Which occupied and virtual blocks of T1 and T2 matter: 6 electrons in 6 orbitals of disilene with its Si1–Si2 bond stretched to 4.15 Å

Disilene (H₄Si₂, SMILES [SiH2]=[SiH2], with its heavy atoms numbered from the left), with its Si1–Si2 bond stretched from 2.20 to 4.15 Å. Bond lengths in Å: Si2–H5, Si2–H6 1.47. We keep 6 electrons in 6 localized RHF/def2-SVP orbitals, and freeze the other 26. Filled in the mean field: 1 = σ(Si2–H5), 2 = σ(Si2–H6), 3 = sp(Si2). Empty: 4 = p(Si2), 5 = σ*(Si2–H5), 6 = σ*(Si2–H6).

H = Σ h_pq E_pq + ½ Σ (pq|rs)(E_pq E_rs − δ_qr E_ps), where E_pq = a_p†a_q + b_p†b_q, and a and b annihilate up and down electrons. Our bounds are for this finite model, defined by these rounded integrals, with h_pq = h_qp, (pq|rs) = (qp|rs) = (rs|pq) and all others zero. Repulsion integrals under 10 were replaced by their mean field. All energies are in millihartree.
h11 = −2256, h22 = −2256, h33 = −1951, h44 = −1837, h55 = −1638, h66 = −1638, h12 = −65, h13 = −118, h15 = −69, h16 = −60, h23 = −118, h25 = −60, h26 = −69, h35 = −75, h36 = −75, h45 = 4, h46 = 4, h56 = −22
(11|11) = 589, (11|22) = 279, (11|33) = 285, (11|44) = 316, (11|55) = 483, (11|66) = 299, (22|22) = 589, (22|33) = 285, (22|44) = 316, (22|55) = 299, (22|66) = 483, (33|33) = 441, (33|44) = 354, (33|55) = 320, (33|66) = 320, (44|44) = 373, (44|55) = 324, (44|66) = 324, (55|55) = 448, (55|66) = 312, (66|66) = 448
(13|13) = 10, (14|14) = 18, (15|15) = 112, (16|16) = 15, (23|23) = 10, (24|24) = 18, (25|25) = 15, (26|26) = 112, (34|34) = 62, (35|35) = 36, (36|36) = 36, (45|45) = 22, (46|46) = 22, (56|56) = 21
(11|13) = 19, (11|15) = −92, (11|25) = 30, (11|26) = 41, (11|35) = 56, (11|36) = −13, (11|56) = 26, (22|15) = 41, (22|16) = 30, (22|23) = 19, (22|26) = −92, (22|35) = −13, (22|36) = 56, (22|56) = 26, (33|15) = 47, (33|26) = 47, (33|56) = −26, (44|13) = 15, (44|15) = 40, (44|23) = 15, (44|26) = 40, (44|35) = 14, (44|36) = 14, (55|13) = 11, (55|15) = −64, (55|25) = 18, (55|26) = 39, (55|35) = 32, (55|56) = 14, (66|15) = 39, (66|16) = 18, (66|23) = 11, (66|26) = −64, (66|36) = 32, (66|56) = 14
(13|15) = 11, (13|35) = 15, (14|34) = 16, (14|45) = 17, (15|16) = 10, (15|35) = −10, (16|56) = 13, (23|26) = 11, (23|36) = 15, (24|34) = 16, (24|46) = 17, (25|26) = 10, (25|56) = 13, (26|36) = −10, (34|45) = 18, (34|46) = 18, (35|36) = −21

We want the energy E of the lowest singlet to within 1.5, using only some blocks of the three-index conditions. A block takes each factor from one class of the mean field's orbitals: occupied (o), {1,2,3}; virtual (v), {4,5,6}. The variational 2-RDM (two-electron reduced density matrix) lower bound, or bootstrap, is a semidefinite program. Its unknowns are the one- and two-body moments (expectation values), and it minimizes ⟨H⟩ under conditions that the true state meets. The moments that it finds, the minimizer, need not be those of any state. They can be taken real, and averaged over spin rotations. We start with the sum rules ⟨N⟩ = 6, ⟨E_pq N⟩ = 6⟨E_pq⟩ and ⟨S²⟩ = 0, and with ⟨O†O⟩ ≥ 0 for every O that removes two electrons (the P condition), adds two (Q) or moves one (G). At each step we try further conditions, shortlist them, and from that list keep the cheapest that meets the target, or else the cheapest that gains at least half as much as the best. A new block can be a matrix of its own, or share one with other blocks, which adds the entries between them. If it joins the last matrix that we kept, we count only the rise in cost.

For orbital 1, say, α1 = a1†a1, β1 = b1†b1, α1′ = 1 − α1, n1 = E11, m1 = 2 − n1, S1 is its spin, and z1 and d1 project on zero and double occupation. A configuration lists the number of electrons in each orbital. The upper bound comes from a truncated configuration-interaction (CI) trial state, here CISD (up to two electrons moved from 222000), at −7985.45. Its main configurations, with their weights rounded down, are 222000 95.9%, 220200 1.9%, 022020 0.79%, 202002 0.79%, 220011 0.09%, 220020 0.08%. We build several such states with the help of full CI, which is affordable here, and pick one with a small error. Full CI also guides the search, by showing how much is left to gain. Numbers are computed in floating point unless they are called proved. Proved bounds are rounded outwards. Unproved energies and gains can be off by 1 in their last digit, as we round them so that they add up. Working uses the printed numbers, an expectation value given without working uses the unrounded moments, and a 0 may be a small number rounded.

Step 1. P, Q and G give −7993.24, which leaves a gap of 7.79. We show a few of the moments, rounded, in units of 10⁻⁴. We mostly pick ones that differ a lot from the trial state's, or that a test below depends on.
moment | meaning | trial state | minimizer
d5 | σ*(Si2–H5) doubly occupied | 95 | 140
n4 | electrons in p(Si2) | 406 | 654
m1m3 | holes in σ(Si2–H5) times holes in sp(Si2) | 8 | 282
m3n4 | holes in sp(Si2) times electrons in p(Si2) | 791 | 1155
E51² | a pair from σ(Si2–H5) to σ*(Si2–H5) | −1741 | −2156
E65m3 | an electron from σ*(Si2–H5) to σ*(Si2–H6), times holes in sp(Si2) | −51 | −182
E53E63 | electrons from sp(Si2) to σ*(Si2–H5) and from sp(Si2) to σ*(Si2–H6) | 424 | 953
Against the trial state, the minimizer changes the terms of H that move no electrons by +13.7. Among the others, it saves most on moving a pair from σ(Si2–H5) to σ*(Si2–H5) (−4.6), then a pair from σ(Si2–H6) to σ*(Si2–H6) (−4.6), then two electrons from sp(Si2) to σ*(Si2–H5) and σ*(Si2–H6) (−2.2).
With K = n4 + n5 + n6 electrons excited, ⟨K(K − 1)⟩/⟨K⟩ would be 1 for double excitations alone. It is 1.00 in the trial state and 2.15 in the minimizer, whose excitations come in larger bunches.

To find the numbered tests, we scan thousands of simple three-index inequalities at the minimizer, and pick a few that it breaks, favouring short ones with a large estimated gain.

Erdahl's T2 condition is ⟨O†O + OO†⟩ ≥ 0 for any sum O of products of a creator followed by two annihilators. The three-body terms cancel. T2′ extends T2 by letting each of its two squares add its own single annihilators, on any of the same orbitals, to O.
(1) This tests the amplitude for moving an electron from σ*(Si2–H5) to σ*(Si2–H6) with the T2′ operators u = E56a2, v = m3a2 and w = n4a2, writing (u,v) for ⟨u†v + vu†⟩.
(u,u) = ⟨n6 + ½ m2n5 − ½ m2n6 − ½ n5n6 − 2 S5·S6⟩ = 282 + ½(225) − ½(532) − ½(268) − 2(0) = −5.5, which is already impossible
(v,v) = ⟨m3 + 2 z3⟩ = 657 + 2(277) = 1211
(w,w) = ⟨n4 + 2 d4⟩ = 654 + 2(290) = 1234
(u,v) = ⟨E65m3⟩ = −182
(u,w) = ⟨E65n4⟩ = −101
(v,w) = ⟨m3n4⟩ = 1155
For O = 8u + 4v − 3w, (O,O) = 64(−5.5) + 16(1211) + 9(1234) + 64(−182) − 48(−101) − 24(1155) = −4390, which is impossible. The trial state gives 2831.

(2) This tests the amplitude for moving two electrons from sp(Si2) to σ*(Si2–H5) and σ*(Si2–H6) with the T2 operators u = b5†a5b6, v = b5†a4b4 and w = b5†a3b3.
(u,u) = ⟨α5β5′β6 + α5′β5β6′⟩ = ⟨½ n5 − d5 − ⅔ S5·S6⟩ = ½(282) − 140 − ⅔(0) = 1
(v,v) = ⟨α4β4β5′ + α4′β4′β5⟩ = ⟨½ n5 + d4 − ½ n4n5⟩ = ½(282) + 290 − ½(236) = 313
(w,w) = ⟨α3β3β5′ + α3′β3′β5⟩ = ⟨1 − m3 − ½ n5 + z3 + ½ m3n5⟩ = 10000 − 657 − ½(282) + 277 + ½(309) = 9633.5
(u,v) = ⟨a5†b6†b4a4⟩ = ⟨½ E54E64⟩ = ½(−84) = −42
(u,w) = ⟨a5†b6†b3a3⟩ = ⟨½ E53E63⟩ = ½(953) = 476.5
(v,w) = ⟨a4†b4†b3a3⟩ = ⟨½ E43²⟩ = ½(−2728) = −1364
For O = 19u − 3v − w, (O,O) = 361(1) + 9(313) + 9633.5 − 114(−42) − 38(476.5) + 6(−1364) = −8691.5, which is impossible. The trial state gives 3715.

T1 is like T2, but for products of three annihilators.
A condition's cost is its number of Lagrange multipliers: one for an equation or inequality, and r(r + 1)/2 for each spin block with r rows, which makes 2034 for P, Q and G. Its least eigenvalue is that of its matrix at the current minimizer, in the moments' units, with a row for each distinct product of operators. Its gain is the rise in the bound when we add it and solve again.
condition | cost | least eigenvalue | gain
T1 on ooo | 37 | 9542 | 0.00
T1 on oov | 423 | −44 | 1.46
T1 on ovv | 423 | −44 | 1.20
T1 on vvv | 37 | 9530 | 0.00
T2 on o†oo | 423 | −30 | 0.32
T2 on o†ov | 1863 | −54 | 1.10
T2 on o†vv | 423 | 9509 | 0.00
T2 on v†oo | 423 | 9493 | 0.00
T2 on v†ov | 1863 | −53 | 1.46
T2 on v†vv | 423 | −43 | 0.42
We keep T1 on oov, and the gap falls to 6.33.

Step 2.
moment | meaning | trial state | minimizer
m2n5 | holes in σ(Si2–H6) times electrons in σ*(Si2–H5) | 5 | 273
n4n5 | electrons in p(Si2) times electrons in σ*(Si2–H5) | 0 | 339
n4n6 | electrons in p(Si2) times electrons in σ*(Si2–H6) | 0 | 339
E51² | a pair from σ(Si2–H5) to σ*(Si2–H5) | −1741 | −2098
E53E63 | electrons from sp(Si2) to σ*(Si2–H5) and from sp(Si2) to σ*(Si2–H6) | 424 | 954
⟨K(K − 1)⟩/⟨K⟩ is 2.53, against 1.00 in the trial state.

(3) This tests the amplitude for moving two electrons from sp(Si2) to σ*(Si2–H5) and σ*(Si2–H6) with the T2 operators u = b5†a3a5, v = b6†a3a6 and w = b3†a5a6.
(u,u) = ⟨α3α5β5′ + α3′α5′β5⟩ = ⟨½ n5 − d5 + ⅔ S3·S5⟩ = ½(273) − 134 + ⅔(−3) = 0.5
(v,v) = ⟨α3α6β6′ + α3′α6′β6⟩ = ⟨½ n6 − d6 + ⅔ S3·S6⟩ = ½(273) − 134 + ⅔(−3) = 0.5
(w,w) = ⟨β3′α5α6 + β3α5′α6′⟩ = ⟨1 − ½ m3 − ½ n5 − ½ n6 + ¼ m3n5 + ¼ m3n6 + ¼ n5n6 + ⅓ S3·S5 + ⅓ S3·S6 + ⅓ S5·S6⟩ = 10000 − ½(649) − ½(273) − ½(273) + ¼(365) + ¼(365) + ¼(255) + ⅓(−3) + ⅓(−3) + ⅓(0) ≈ 9647
(u,v) = ⟨−a5†b6†b5a6⟩ = ⟨⅔ S5·S6⟩ = ⅔(0) = 0
(u,w) = ⟨a6†b5†b3a3⟩ = ⟨½ E53E63⟩ = ½(954) = 477
(v,w) = ⟨−a5†b6†b3a3⟩ = ⟨−½ E53E63⟩ = −½(954) = −477
For O = 15u − 15v − w, (O,O) = 225(0.5) + 225(0.5) + 9647 − 450(0) − 30(477) + 30(−477) = −18748, which is impossible. The trial state gives 2102.

(4) This tests the amplitude for moving two electrons from sp(Si2) to σ*(Si2–H5) and σ*(Si2–H6) with the T1 operators u = a2a5b6, v = a2b5a6 and w = a2a3b3.
(u,u) = ⟨α2α5β6 + α2′α5′β6′⟩ = ⟨½ m2 − ¼ m2n5 − ¼ m2n6 + ¼ n5n6 + ⅓ S2·S5 − ⅓ S2·S6 − ⅓ S5·S6⟩ = ½(264) − ¼(273) − ¼(498) + ¼(255) + ⅓(1) − ⅓(1) − ⅓(0) = 3
(v,v) = ⟨α2β5α6 + α2′β5′α6′⟩ = ⟨½ m2 − ¼ m2n5 − ¼ m2n6 + ¼ n5n6 − ⅓ S2·S5 + ⅓ S2·S6 − ⅓ S5·S6⟩ = ½(264) − ¼(273) − ¼(498) + ¼(255) − ⅓(1) + ⅓(1) − ⅓(0) = 3
(w,w) = ⟨α2α3β3 + α2′α3′β3′⟩ = ⟨1 − ½ m2 − m3 + z3 + ½ m2m3⟩ = 10000 − ½(264) − 649 + 290 + ½(334) = 9676
(u,v) = ⟨−a5†b6†b5a6⟩ = ⟨⅔ S5·S6⟩ = ⅔(0) = 0
(u,w) = ⟨a5†b6†b3a3⟩ = ⟨½ E53E63⟩ = ½(954) = 477
(v,w) = ⟨−a6†b5†b3a3⟩ = ⟨−½ E53E63⟩ = −½(954) = −477
For O = 12u − 12v − w, (O,O) = 144(3) + 144(3) + 9676 − 288(0) − 24(477) + 24(−477) = −12356, which is impossible. The trial state gives 3586.

From here on we list a block on its own only if its least eigenvalue is negative, and among the six lowest for single blocks. We try only a few shared matrices: up to five that add a block to the last matrix that we kept and, from step 3, up to two that pair new blocks of the other type, T1 or T2. Where there are more to choose from, we compare their least eigenvalues, and favour low ones. We solve with 12 conditions, and list 8.
condition | cost | least eigenvalue | gain
T1 on ovv | 423 | −17 | 0.17
T2 on o†oo | 423 | −2.9 | 0.05
T2 on o†ov | 1863 | −10 | 0.23
T2 on v†ov | 1863 | −15 | 0.42
T2 on v†vv | 423 | −21 | 0.25
T1 on oov and ooo in one matrix | 262 | −3.5 | 0.12
T1 on oov and ovv in one matrix | 1233 | −54 | 2.07
T1 on oov and vvv in one matrix | 262 | −68 | 2.01
The last addition has cut the gain of T1 on ovv from 1.20 to 0.17. We keep T1 on oov and vvv in one matrix, and the gap falls to 4.32.

Step 3.
moment | meaning | trial state | minimizer
d5 | σ*(Si2–H5) doubly occupied | 95 | 124
n4 | electrons in p(Si2) | 406 | 622
m1n4 | holes in σ(Si2–H5) times electrons in p(Si2) | 11 | 250
m3n5 | holes in sp(Si2) times electrons in σ*(Si2–H5) | 67 | 240
E51² | a pair from σ(Si2–H5) to σ*(Si2–H5) | −1741 | −2003
⟨K(K − 1)⟩/⟨K⟩ is 1.82, against 1.00 in the trial state.

(5) This tests the amplitude for moving two electrons from sp(Si2) to σ*(Si2–H5) and σ*(Si2–H6) with the T2 operators u = b5†b3a5, v = b6†b3a6 and w = a3†a5a6.
(u,u) = ⟨β3α5β5′ + β3′α5′β5⟩ = ⟨½ n5 − d5 − ⅔ S3·S5⟩ = ½(260) − 124 − ⅔(−2) ≈ 7.3
(v,v) = ⟨β3α6β6′ + β3′α6′β6⟩ = ⟨½ n6 − d6 − ⅔ S3·S6⟩ = ½(260) − 124 − ⅔(−2) ≈ 7.3
(w,w) = ⟨α3′α5α6 + α3α5′α6′⟩ = ⟨1 − ½ m3 − ½ n5 − ½ n6 + ¼ m3n5 + ¼ m3n6 + ¼ n5n6 − ⅓ S3·S5 − ⅓ S3·S6 + ⅓ S5·S6⟩ = 10000 − ½(616) − ½(260) − ½(260) + ¼(240) + ¼(240) + ¼(109) − ⅓(−2) − ⅓(−2) + ⅓(−3) ≈ 9580
(u,v) = ⟨−a5†b6†b5a6⟩ = ⟨⅔ S5·S6⟩ = ⅔(−3) = −2
(u,w) = ⟨−a6†b5†b3a3⟩ = ⟨−½ E53E63⟩ = −½(664) = −332
(v,w) = ⟨a5†b6†b3a3⟩ = ⟨½ E53E63⟩ = ½(664) = 332
For O = 17u − 17v + w, (O,O) = 289(7.3) + 289(7.3) + 9580 − 578(−2) + 34(−332) − 34(332) ≈ −7621, which is impossible. The trial state gives 2581.

(6) This tests the amplitude for moving two electrons from sp(Si2) and σ*(Si2–H5) to p(Si2) with the T1 operators u = a1a3b5, v = a1a4b4 and w = a3a5b5.
(u,u) = ⟨α1α3β5 + α1′α3′β5′⟩ = ⟨½ n5 + ¼ m1m3 − ¼ m1n5 − ¼ m3n5 + ⅓ S1·S3 − ⅓ S1·S5 − ⅓ S3·S5⟩ = ½(260) + ¼(190) − ¼(454) − ¼(240) + ⅓(−9) − ⅓(1) − ⅓(−2) ≈ 1.3
(v,v) = ⟨α1α4β4 + α1′α4′β4′⟩ = ⟨½ m1 + d4 − ½ m1n4⟩ = ½(263) + 265 − ½(250) = 271.5
(w,w) = ⟨α3α5β5 + α3′α5′β5′⟩ = ⟨½ m3 + d5 − ½ m3n5⟩ = ½(616) + 124 − ½(240) = 312
(u,v) = ⟨a4†b4†b5a3⟩ = ⟨½ E43E45⟩ = ½(−100) = −50
(u,w) = ⟨a5†a1α3′ − a5†a1β5⟩ = ⟨−½ E51n5 + ⅙ E51m3 + ⅙ E53E31⟩ = −½(−2) + ⅙(55) + ⅙(20) = 13.5
(v,w) = 0
For O = 14u + 2v − w, (O,O) = 196(1.3) + 4(271.5) + 312 + 56(−50) − 28(13.5) − 4(0) ≈ −1525, which is impossible. The trial state gives 1135.

We solve with 12 conditions, and list 9.
condition | cost | least eigenvalue | gain
T1 on ovv | 423 | −8.0 | 0.01
T2 on o†oo | 423 | −1.2 | 0.00
T2 on o†ov | 1863 | −6.3 | 0.02
T2 on v†ov | 1863 | −4.7 | 0.03
T2 on v†vv | 423 | −9.7 | 0.03
T1 on oov, vvv and ooo in one matrix | 327 | −5.5 | 0.24
T1 on oov, vvv and ovv in one matrix | 1458 | −41 | 1.65
T2 on v†ov and v†vv in one matrix | 3987 | −39 | 0.89
T2 on o†ov and v†ov in one matrix | 7371 | −31 | 1.37
We keep T1 on oov, vvv and ovv in one matrix, and the gap falls to 2.67.

Step 4. The unit is now 10⁻⁵.
moment | meaning | trial state | minimizer
d5 | σ*(Si2–H5) doubly occupied | 952 | 1101
m1n4 | holes in σ(Si2–H5) times electrons in p(Si2) | 106 | 1693
m2n4 | holes in σ(Si2–H6) times electrons in p(Si2) | 106 | 1693
E51² | a pair from σ(Si2–H5) to σ*(Si2–H5) | −17412 | −19008
E53E63 | electrons from sp(Si2) to σ*(Si2–H5) and from sp(Si2) to σ*(Si2–H6) | 4237 | 6124
Against the trial state, the minimizer changes the terms of H that move no electrons by +6.29. Among the others, it saves most on moving a pair from σ(Si2–H5) to σ*(Si2–H5) (−1.79), then a pair from σ(Si2–H6) to σ*(Si2–H6) (−1.79), then two electrons from sp(Si2) to σ*(Si2–H5) and σ*(Si2–H6) (−0.79).
⟨K(K − 1)⟩/⟨K⟩ is 1.68, against 1.00 in the trial state.

(7) This tests the amplitude for moving two electrons from sp(Si2) to σ*(Si2–H5) and σ*(Si2–H6) with the T2 operators u = b5†a3a5, v = b6†a5a6 and w = b3†a5a6.
(u,u) = ⟨α3α5β5′ + α3′α5′β5⟩ = ⟨½ n5 − d5 + ⅔ S3·S5⟩ = 45
(v,v) = ⟨α5α6β6′ + α5′α6′β6⟩ = ⟨½ n6 − d6 + ⅔ S5·S6⟩ = 18
(w,w) = ⟨β3′α5α6 + β3α5′α6′⟩ = ⟨1 − ½ m3 − ½ n5 − ½ n6 + ¼ m3n5 + ¼ m3n6 + ¼ n5n6 + ⅓ S3·S5 + ⅓ S3·S6 + ⅓ S5·S6⟩ = 96045
(u,v) = ⟨a6†b5†b6a3⟩ = ⟨⅙ E53n6 + ⅓ E63E56⟩ = 13
(u,w) = ⟨a6†b5†b3a3⟩ = ⟨½ E53E63⟩ = 3062
(v,w) = ⟨b6†b3 − b6†b3α5 − b6†b3α6⟩ = ⟨½ E63 − ½ E63n6 − ⅓ E63n5 − ⅙ E53E65⟩ = 814
For O = 20u + 4v − w, (O,O) = 400(45) + 16(18) + 96045 + 160(13) − 40(3062) − 8(814) = −12579, which is impossible. The trial state gives 31380.

We solve with 10 conditions, and list 7.
condition | cost | least eigenvalue | gain
T2 on o†oo | 423 | −41 | 0.04
T2 on o†ov | 1863 | −35 | 0.04
T2 on v†ov | 1863 | −5.1 | 0.00
T2 on v†vv | 423 | −5.5 | 0.00
T1 on oov, vvv, ovv and ooo in one matrix | 552 | −155 | 0.34
T2 on o†vv and v†ov in one matrix | 3987 | −133 | 0.24
T2 on v†oo and v†vv in one matrix | 1656 | −101 | 0.26
The last addition has raised the gain of T2 on o†oo from 0.00 to 0.04. We keep T1 on oov, vvv, ovv and ooo in one matrix, and the gap falls to 2.33.

In one more step we solve with 8 conditions, but the one that we would keep narrows the gap by only 1%. We stop without it.

These four additions cost 2695, and fall short of the target. For comparison, P, Q and G would leave 2.33 with all of T1 at a cost of 2695, or 1.10 with all of T2′ at a cost of 30201.

For the conditions that we kept, the Lagrange multipliers write H as a constant plus terms with nonnegative expectation values (a sum-of-squares certificate, too long to print). Rounding them and the trial state, checking in exact arithmetic and rounding the result outwards proves −7987.78 ≤ E ≤ −7985.45.
Evaluating the certificate in the trial state shows where the remaining gap is, rounded so as to add up: 0.30 in P, 0.49 in Q, 0.58 in G and 0.96 in T1 on oov, vvv, ovv and ooo in one matrix. Full CI gives −7986.52, so 1.07 of the gap is the trial state's own error.